Delsarte–Yudin and Cohn–Woo three-point bounds for 19 particles on the sphere S¹⁴ with the long-range repulsion −√r

N = 19 classical particles lie on the unit sphere in ℝ¹⁵, and r is the chord between two. The energy E sums −√r over all 171 pairs, and E₀ is its minimum.

Bounds are rounded outwards (lower ones down, upper ones up). The percentages that pairs and triples leave or close come from the printed bounds.

With t = x·y = 1 − r²/2, a pair has f(t) = −(2 − 2t)^(1/4). The zonal polynomials of S¹⁴ are P₁ = t, P₂ = (15t² − 1)/14, P₃ = (17t³ − 3t)/14, P₄ = (323t⁴ − 102t² + 3)/224, … By the addition theorem, each structure factor S_k = 1 + (2/19) Σ_pairs P_k(t) is a sum of squares. For h = Σ c_k P_k,
E = 180.5 c₀ − 9.5 h(1) + Σ_pairs (f − h) + 9.5 Σ_(k≥1) c_k S_k,
so E₀ ≥ 180.5 c₀ − 9.5 h(1) if h ≤ f and c₁, c₂, … ≥ 0.

Where should h touch f? The uniform moments are ⟨t^j⟩ = 0, 1/15, 0, … If S₁ to S_m vanished, a particle's 18 partners would have Σ t^j = 19⟨t^j⟩ − 1 = −1, 4/15, −1, … up to j = m. Rule m, the Gauss or Radau quadrature for these sums, puts w partners at each root t of a polynomial. As f's derivatives are nonnegative, its Hermite interpolant there is an h ≤ f. Each has c_k ≥ 0, and proves E₀ ≥ 9.5 Σ w f. The last column is the rule's own 1 + Σ w P_(m+1)(t), which no real configuration can make negative. All entries are calculated from the unrounded t and w.
m | polynomial | t (w) | f(t) | lower bound | S_(m+1)
1 | 18t + 1 | −1/18 (18) | −1.205 | −206.122 | −0.23
2 | (t + 1)(255t + 11) | −1 (0.23), −0.043 (17.77) | −1.414, −1.202 | −205.9842 | 0.93
At m = 3, 45t² + 210t + 11 has a root outside (−1, 1). Rule 2 has S₄ = 1.5, S₅ = 0.72, S₆ = 1.2, S₇ = 0.79, S₈ = 1.3, and nothing negative up to k = 14, so by duality those degrees add nothing.

For an explicit h of degree 2, round the nodes to −1, −0.05, −0.05 (doubled where h is tangent). Calculated unrounded and shown to 6 decimals, f's divided differences are
order 0: −1.414214, −1.203801, −1.203801
order 1: 0.221487, 0.286619
order 2: 0.068561
h = −1.414214 + 0.221487(t + 1) + 0.068561(t + 1)(t + 0.05)
= −1.189299 + 0.293475t + 0.068561t²
= −1.184728 + 0.293475 P₁ + 0.06399 P₂.
Here f − h = (t + 1)(t + 0.05)² f⁽³⁾(ξ)/6 ≥ 0, h(1) = −0.827263 and E₀ ≥ −205.985.

Could real particles follow rule 2? Call its shells A, B. The polynomials ℓ_a = Σ ℓ_ak P_k that are 1 on shell a and 0 on the others are −0.0451 − 1.0451 P₁, 1.0451 + 1.0451 P₁. Sums of their products would be uniform averages, so a pair in shell c, at t, would carry 19 Σ ℓ_ak ℓ_bk P_k(t)/n_k − ℓ_a(1)δ_bc − ℓ_b(1)δ_ac triangles with the other sides a and b, where n_k = 1, 15 counts harmonics. The table uses the unrounded t and ℓ.
ab on c | Gram determinant | count
AA on A | −4 | 0.835
AB on A | −1.088 | −1.602
BB on A | −0.007 | 19.368
AA on B | −1.088 | −0.021
AB on B | −0.007 | 0.255
BB on B | 0.994 | 16.512
The count is negative for AB on A and AA on B. The count is positive, although a negative determinant forbids the triangle, for AA on A, BB on A and AB on B.

For three distinct particles x, y, z let u = x·y, v = x·z, p = y·z − uv and q = (1 − u²)(1 − v²). The zonal polynomials of the azimuths about x become Q₀ = 1, Q₁ = p, Q₂ = (14p² − q)/13, Q₃ = (16p³ − 3pq)/13, Q₄ = (96p⁴ − 32p²q + q²)/65, Q₅ = (24p⁵ − 12p³q + pq²)/13, … Averaged over triples, M_k[i, j] = 17⟨u^i v^j Q_k⟩ + ⟨u^(i+j) (1 − u²)^k⟩ is positive semidefinite, by the same addition theorem, and the Gram determinant requires q ≥ p². A semidefinite program adds this up to total degree D, and interval arithmetic verifies its bound.
D | moments | nearest shells t (w) with w > 0.06, uncertified | lower bound | seconds
4 | 10 | −1 (0.2), −0.05 (17.3), 0.09 (0.4) | −205.9751 | 0.09
6 | 22 | −0.85 (0.3), −0.06 (12.9), −0.0002 (4.8) | −205.9644 | 0.3
8 | 40 | −1 (0.2), −0.14 (5.8), −0.002 (12.1) | −205.9514 | 0.6
10 | 66 | −1 (0.2), −0.14 (6.1), 0 (11.7) | no gain | 0.95
12 | 101 | −1 (0.2), −0.14 (6.1), 0 (11.7) | no gain | 1.1

The best of 1000 numerical descents has, numerically, 2 kinds of site (15 + 4). Its pairs lie at t = −1/3 (×6), −1/4 (×30), 0 (×135), where f = −1.278, −1.257, −1.189. Its verified energy gives −205.9514 ≤ E₀ ≤ −205.9332. Random positions average −201.975, so the correlation energy (the amount that the upper bound saves) is 3.958. Pairs alone leave 1.3% of the correlation energy. Triples close 17.8% of that at D = 4, 38.8% at D = 6, 64.3% at D = 8, 64.3% at D = 10 and 64.3% at D = 12, leaving 0.46%.

At D = 6 the gain over pairs (uncertified) falls to 9% without M₁ and 16% without M₂. It stays above 95% without any one of q ≥ p², M₀ and M₃. At D = 10, S₁ to S₄ are 0, 0.017, 0.99, 1.4 in the relaxed optimum (where 0 means under 10⁻⁴) and 0, 0.00094, 1.1, 1.1 in the trial. On the trial, the certificate's slack comes from M₂ (86%), pairs off the contacts (13%) and smaller terms (1%). No pair's slack can exceed the gap, so interval bounds on it show that a ground state has every r ≥ 0.33.